A ±J spin glass on the triangular lattice, repeating every 20 sites

The infinite triangular lattice consists of the integer points (x, y), with metric R² = x² + xy + y². Spins σ = ±1 have H = −Σ J σσ′, with bonds on the pairs at R² = 1. The couplings have periods (5,0) and (0,4). Counting x from 0 along each row, the rows y = 0 to 3 of a cell are abcde, fghij, klmno, pqrst. Two letters name a bond, which may cross into the next cell. Unless listed, J = 1.

Sample 1: J = −1 on ae, bg, br, dt, ei, et, fg, gl, hl, hm, lq, mn, mq, qr, st.
Sample 2: J = −1 on ab, aj, aq, bf, cd, cg, ch, cs, dt, ej, ep, hi, hl, hm, ij, kl, ko, kt, lq, mr, no.
Sample 3: J = −1 on ab, cr, de, ds, dt, jo, kl, kp, mr.
Sample 4: J = −1 on bf, ej, ep, fg, fj, gl, hi, hl, ij, in, lm, mn, nr, pq.

Bound each sample's ground-state energy per cell, E₀, over all configurations of the infinite lattice.

Per cell, E = −S + 2W, where S is the sum of the strengths |J|, and W is that sum over the broken (positive) terms. A loop with a negative product of J is frustrated: it must break a bond. If such loops are weighted so that those through each term add to at most its strength, their total weight is at most W. Those tried here repeat no letter, and loops must close in the infinite lattice.

Sample 1 has S = 60. Its shortest candidates have 3 terms (aej, aep, bcg, bcr, dei, eij, ept, fgk, gkl, him, imn, lpq, mnr, ost), and the best weights give W ≥ 9. Breaking aj, bc, ei, ep, gk, hi, lp, mn, os in every cell would pay for these, but gives aejf no break. Allowing up to 4, 5 terms (40, 98 candidates) gives 10, 11.
The certificate puts weight 1 on aej, bcr, dei, ept, fgk, him, mnr, kost, lmqp, apklq, dsnot. So E₀ ≥ −60 + 2·11 = −38.
Setting σ = −1 only on c, d, e, g, h, q, t, and reversing all spins with each step of (0,4), breaks ap, bc, di, ej, gk, hi, kt, mn, ot, pq, pt, so W = 11 and E₀ = −38. The shortest loops proved 82% of W. A ground state can break terms with spare strength only at zero density, and here these are ab, af, bf, bg, bq, cd, cg, ch, cs, dh, fj, fo, gh, gl, hl, ij, in, jn, jo, qr, rs.

Sample 2 has S = 60. Its shortest candidates have 3 terms (aep, afj, apq, bcg, bfg, crs, det, dhi, dst, ept, fko, ghl, gkl, ijn, jno, klp, kpt, lmq, lpq, mnr, mqr, nos), and the best weights give W ≥ 14. Breaking af, ap, bg, cr, dh, ds, et, fk, gl, ij, kp, lq, mr, no in every cell would pay for these, but gives abfj no break. Allowing up to 4, 5 terms (56, 122 candidates) gives 29/2, 15.
The certificate puts weight 1 on afj, apq, bcg, crs, dst, ept, fko, ghl, ijn, klp, lmq, mnr, nos, deih, cdimh. So E₀ ≥ −60 + 2·15 = −30.
Setting σ = −1 only on a, d, e, f, g, h, k breaks ap, bg, cs, di, ds, ei, et, fj, fo, gl, ij, kp, lq, mr, no, so W = 15 and E₀ = −30. The shortest loops proved 93% of W. Strength is spare on ab, ae, bf, bq, br, ej, fg, gk, jo, kt, ot, qr.

Sample 3 has S = 60. Its shortest candidates have 3 terms (abf, abq, bcr, cds, crs, dei, fjo, gkl, jno, kpt, mnr, mqr), and the best weights give W ≥ 8. Breaking ab, cd, cr, de, gk, jo, kp, mr in every cell would pay for these, but gives chds no break. Allowing up to 4, 5 terms (38, 96 candidates) gives 17/2, 9.
The certificate puts weight 1 on abf, bcr, cds, gkl, jno, kpt, mnr, deih, dijet. So E₀ ≥ −60 + 2·9 = −42.
Setting σ = +1 on the whole cell breaks ab, cr, de, ds, dt, jo, kl, kp, mr, so W = 9 and E₀ = −42. The shortest loops proved 89% of W.

Sample 4 has S = 60. Its shortest candidates have 3 terms (abf, aej, aep, afj, apq, dhi, ept, fgk, fjo, gkl, him, lmq, lpq, nrs), and the best weights give W ≥ 9. Breaking af, aq, ej, ep, fj, gk, hi, lq, nr in every cell would pay for these, but gives abqp no break. Allowing up to 4, 5 terms (36, 90 candidates) gives 19/2, 10.
The certificate puts weight 1 on apq, abf, aej, ept, fjo, gkl, him, lmq, mnsr, crnos. So E₀ ≥ −60 + 2·10 = −40.
Setting σ = +1 only on a, b, c, d, e, g, h, i, m, and reversing all spins with each step of (0,4), breaks af, aj, ep, fj, gk, hi, mq, mr, nr, pq, so W = 10 and E₀ = −40. The shortest loops proved 90% of W.

All this took 0.4 s, with the cell's loops already listed.